Seven spin-polarized electrons in a two-dimensional parabolic dot

N = 7 spin-polarized electrons have H = Σ½(pᵢ² + rᵢ²) + ΣV(rᵢⱼ) on ℝ², in oscillator units, with V = 0.25/r for each of 21 pair distances r. The ratio of the oscillator length to the effective Bohr radius is thus 0.25. E is the ground-state energy.

Bounds are rounded outwards (lower ones down, upper ones up). Gaps come from the printed numbers.

Filling shells gives 1 × 1 + 2 × 2 + 3 × 3 + 1 × 4 = 18 for V = 0, of which 17 is internal. Keeping fractions x of the internal kinetic energy and y of the trap leaves 17√(xy).

Tangent: convexity in r² gives 1/r ≥ 3/(2 × 2.45) − r²/(2 × 2.45³). Over 21 pairs that uses 7 × 0.25/2.45³ = 0.11900 of the trap, so E ≥ 1 + 17√0.88100 + 7.875/2.45, at least 20.17.

Pairs: give them 0.02 of the kinetic energy and 0.14 of the trap, as 0.04p²/7 + 0.14r²/14 + 0.25/r each. Its levels are certified to be at least 0.1757 in odd states. So E ≥ 1 + 17√(0.98 × 0.86) + 21 × 0.1757 ≥ 20.29. Giving them everything, as Hall and Post do, yields 16.14.

Onsager: centre a countercharge 7 on the centre of mass, ρ = 0, with surface density ∝ √(3.45² − ρ²). In the plane its potential is at least 5.25π(1 − ρ²/23.805)/3.45, and its self-energy is 14.7π/3.45. Spreading each electron on a sphere of radius 3.45/√21 costs at most √21/3.45. As field energy is positive, ΣV + 0.10041 × ½Σρᵢ² ≥ 0.25 × (20.079 − 9.298) up to rounding, so E ≥ 1 + 17√0.89959 + 2.695, at least 19.81.

From above, average the C(4, 1) determinants of least quanta at internal frequency Ω. By relative quanta q, with 1/r in units of √(πΩ/2):
q | pairs | ⟨1/r⟩ | product
1 | 211/16 | 1/2 | 6.594
3 | 55/8 | 3/8 | 2.578
5 | 15/16 | 5/16 | 0.293
The sum is 9.465, so the energy is 1 + 8.5(Ω + 1/Ω) + 2.966√Ω, and Ω = 0.92 gives E ≤ 20.91.

Relative to the shift 20.91 − 18, the gaps are 25% for the tangent, 21% for pairs and 38% for Onsager, so 20.29 ≤ E ≤ 20.91.

For other N:
N | free | tangent point | tangent bound | radius | Onsager | Ω | upper
3 | 5 | 2.05 | 5.37 | 3.4 | 5.18 | 0.94 | 5.47
6 | 14 | 2.35 | 15.61 | 3.35 | 15.27 | 0.92 | 16.14
8 | 22 | 2.55 | 24.81 | 3.5 | 24.47 | 0.92 | 25.80
14 | 50 | 2.85 | 58.11 | 3.75 | 58.42 | 0.89 | 61.34